Weighted clusters for the spin-1/2 Heisenberg model in a field on the hyperkagome lattice, h = 1.5

Spins 1/2 sit on the infinite hyperkagome lattice (corner-sharing triangles in three dimensions). Its 3D cell has six sites (A1 to A6), and A4(0,1,0) is A4 shifted by (0,1,0) cells. Each cell's twelve bonds are equivalent, with J = 1: A1–A2, A1–A3, A1–A4, A1–A5, A2–A4(0,1,0), A2–A5, A2–A6(1,1,0), A3–A4, A3–A5(0,0,1), A3–A6, A4–A6(1,0,0), A5–A6(0,0,−1).
H = Σ J Sᵢ·Sⱼ − h Σ Sᶻᵢ counts each bond once, with h = 1.5 and ħ = 1. Bound the ground-state energy per site, e.

Bounds are rounded outwards (lower ones down, upper ones up), and a tiny safety margin can shift even round values. Unless stated otherwise, gaps and percentages come from the printed numbers.

Let c be the mean of ⟨S·S⟩ over the bonds and m that of ⟨Sᶻ⟩ over the sites. Then e = 2c − 1.5 m. Let each bond take the field 0.375 |J| from each end. One bond splits by its total Sᶻ, with levels −0.75, 0.25, −0.125, 0.625. Term by term, e ≥ −2 × 0.75 = −1.5000.

Any state bounds e from above. These repeat a unit along the given cell vectors, perhaps with commuting or disjoint gates on top, so that interval arithmetic can evaluate them on the infinite lattice.
optimized unit | repeated by | e ≤
six unentangled spins | (1,0,0) (0,1,0) (0,0,1) | −0.4375 + 10⁻⁶
six spins with 12 commuting gates exp(−iθSᶻSᶻ), one a bond, in local axes | (1,0,0) (0,1,0) (0,0,1) | −0.5637
one 12-site cluster | (1,1,2) (1,0,0) (0,1,0) | −0.5488
one 12-site cluster joined by three 4-site gates | (1,1,0) (1,0,1) (0,1,1) | −0.5862

For Anderson's cluster bound, spread one cell's total couplings, 12 for c and −9 for m, over the matching terms in a cluster, to make an operator W. Averaged over its symmetry copies, ⟨W⟩ = 6e in the ground state, so e ≥ λ/6 for its lowest eigenvalue λ. The weights can be tuned, and other terms added with weights that cancel over equivalent places, since neither changes that average. These are six of 46 clusters tried with tuned weights, each the best trade-off of bound and simplicity in its size range, except V, picked as a weaker contrast:
I, A1 with its four neighbours: A1, A2, A3, A4, A5
II, a triangle with four of its six neighbours: A1, A2, A5, A3, A3(0,0,−1), A4, A6(0,0,−1)
III, a triangle with its six neighbours: A1, A2, A5, A3, A4, A3(0,0,−1), A4(0,1,0), A6(0,0,−1), A6(1,1,0)
IV, A1 with its four neighbours and seven further sites: A1, A2, A5, A3, A4, A6(0,0,−1), A3(0,0,−1), A6, A5(0,0,1), A6(1,0,0), A2(0,−1,0), A6(1,1,0)
V, a decagon with two of its ten neighbours: A1, A2, A4(0,1,0), A3(0,1,0), A6(0,1,0), A2(−1,0,0), A1(−1,0,0), A4(−1,0,0), A6, A3, A4, A4(−1,1,0)
VI, A1 with its four neighbours and eight further sites: A1, A2, A3, A4, A5, A6, A6(1,0,0), A6(0,0,−1), A6(1,1,0), A2(0,−1,0), A3(0,0,−1), A4(0,1,0), A5(0,0,1)

The table has certified lower bounds on e, with the number of free weights in brackets. The gap is from a row's best bound to the best trial state's energy, relative to that energy's magnitude, 0.5862.
cluster | sites | bonds | equal weights | tuned weights | added pair terms | added three-site terms | gap | seconds
I | 5 | 6 | −0.7834 | −0.6786 (2) | −0.6786 (4) | −0.6786 (5) | 16% | 0.2
II | 7 | 9 | −0.7403 | −0.6492 (7) | −0.6397 (19) | −0.6358 (46) | 8.5% | 0.5
III | 9 | 12 | −0.6891 | −0.6375 (3) | −0.6260 (7) | −0.6241 (16) | 6.5% | 0.8
IV | 12 | 16 | −0.7128 | −0.6329 (26) | −0.6252 (134) | not run | 6.7% | 22
V | 12 | 14 | −0.8324 | −0.7235 (6) | −0.7165 (18) | −0.6838 (45) | 17% | 10
VI | 13 | 18 | −0.7007 | −0.6297 (7) | −0.6232 (31) | not run | 6.3% | 4
On VI, tuned weights close 62% of the gap from −0.7007 and added pair terms 5.7%. The 9 sites of III beat the 12 of V by 0.0597.

Number the sites of VI from 1 to 13. Each row's terms share its weight evenly.
for | terms | equal weight | mean in a ground state of that W | tuned weight
c | 1–2, 1–3, 1–4, 1–5 | 8/3 | −0.227 | 5.59
c | 2–5, 3–4 | 4/3 | −0.034 | 2.334
c | 2–9, 3–6, 4–7, 5–8 | 8/3 | −0.467 | 1.663
c | 2–12, 3–13, 4–10, 5–11 | 8/3 | −0.467 | 1.662
c | 6–13, 7–10, 8–11, 9–12 | 8/3 | 0.250 | 0.751
m | 1 | −9/13 | 0.395 | −2.078
m | 2, 3, 4, 5 | −36/13 | −0.202 | −5.092
m | 6, 7, 8, 9 | −36/13 | 0.364 | −0.915
m | 10, 11, 12, 13 | −36/13 | 0.364 | −0.915
Equal weights let c be −0.467 on 2–9 but 0.250 on the equivalent 6–13. Tuning gives these two terms the weights 0.42 and 0.19, and both means become −0.180 in a mixture of the tuned W's lowest states. For total Sᶻ = 1/2, 3/2, 5/2, 7/2, 9/2, W's lowest levels are −3.6271, −3.7781, −3.7781, −3.7285, −3.6728, and no other sector goes below the least of them. With these rounded weights, interval Cholesky factorization proves W ≥ −3.7781, so e ≥ −0.6297.

That optimum still tells apart operators that the lattice makes equivalent. Added terms equalize the sets (a) and (b) in turn, each the best of up to four tried, using six of the 24 further free weights.
set | added terms | mean just before its turn | weight
(a) | Sᶻ₁Sᶻ₂, Sᶻ₁Sᶻ₃, Sᶻ₁Sᶻ₄, Sᶻ₁Sᶻ₅ | −0.048 | 4.544
(a) | Sᶻ₂Sᶻ₅, Sᶻ₃Sᶻ₄ | −0.045 | 3.303
(a) | Sᶻ₂Sᶻ₉, Sᶻ₃Sᶻ₆, Sᶻ₄Sᶻ₇, Sᶻ₅Sᶻ₈ | −0.049 | −3.193
(a) | Sᶻ₂Sᶻ₁₂, Sᶻ₃Sᶻ₁₃, Sᶻ₄Sᶻ₁₀, Sᶻ₅Sᶻ₁₁ | −0.049 | −2.978
(a) | Sᶻ₇Sᶻ₁₀, Sᶻ₈Sᶻ₁₁, Sᶻ₉Sᶻ₁₂, Sᶻ₆Sᶻ₁₃ | −0.070 | −1.676
(b) | Sᶻ₁Sᶻ₆, Sᶻ₁Sᶻ₇, Sᶻ₁Sᶻ₈, Sᶻ₁Sᶻ₉ | 0.053 | −0.172
(b) | Sᶻ₂Sᶻ₃, Sᶻ₄Sᶻ₅ | 0.061 | 0
(b) | Sᶻ₂Sᶻ₁₁, Sᶻ₄Sᶻ₁₃, Sᶻ₃Sᶻ₁₀, Sᶻ₅Sᶻ₁₂ | 0.070 | 0.172
The nine earlier weights are now 3.801, 1.142, 2.856, 2.818, 1.383, −2.664, −5.862, −0.191, −0.283. With this rounding, W ≥ −3.7396, so e ≥ −0.6233, a gain of 0.0064. With unrounded weights, the two steps bring 95% and 5% of the gain. The table's −0.6232 comes from a separate certificate, with all 31 free weights tuned to seven decimals.

The best lower bound is the table's entry for VI with added pair terms, whose certificate isn't printed. So −0.6232 ≤ e ≤ −0.5862, which is 0.1487 to 0.1857 below the unentangled state's −0.4375. Diagonalizing 12 sites with periods (1,1,0) (1,0,1) (0,1,1) gives an uncertified −0.6141.
uncertified mean | optimum of cluster VI | best trial state | difference × coefficient in e
c | −0.1712 | −0.1671 | 0.0082
m | 0.1872 | 0.1681 | 0.0287
The last column adds up to 0.0369, which differs from cluster VI's gap of 0.0370 owing to rounding.

Retuning cluster IV, without added terms, at other values of h gives these bounds, beside its uncertified means:
h | e ≥ | c | m
0 | −0.4683 | −0.23 | −0.0001
0.5 | −0.4868 | −0.22 | 0.08
1 | −0.5473 | −0.19 | 0.16
2 | −0.7296 | −0.15 | 0.22
2.5 | −0.8538 | −0.08 | 0.28
3.5 | −1.2501 | 0.25 | 0.50
Used as a trial state at another h, the original ground state has energy e + (−m)(h − 1.5), which can't be below that row's bound. Since e ≤ −0.5862, h = 2.5 gives m ≤ (−0.8538 + 0.5862)/(−1) ≤ 0.268 and h = 0.5 gives m ≥ (−0.4868 + 0.5862)/1 ≥ 0.099.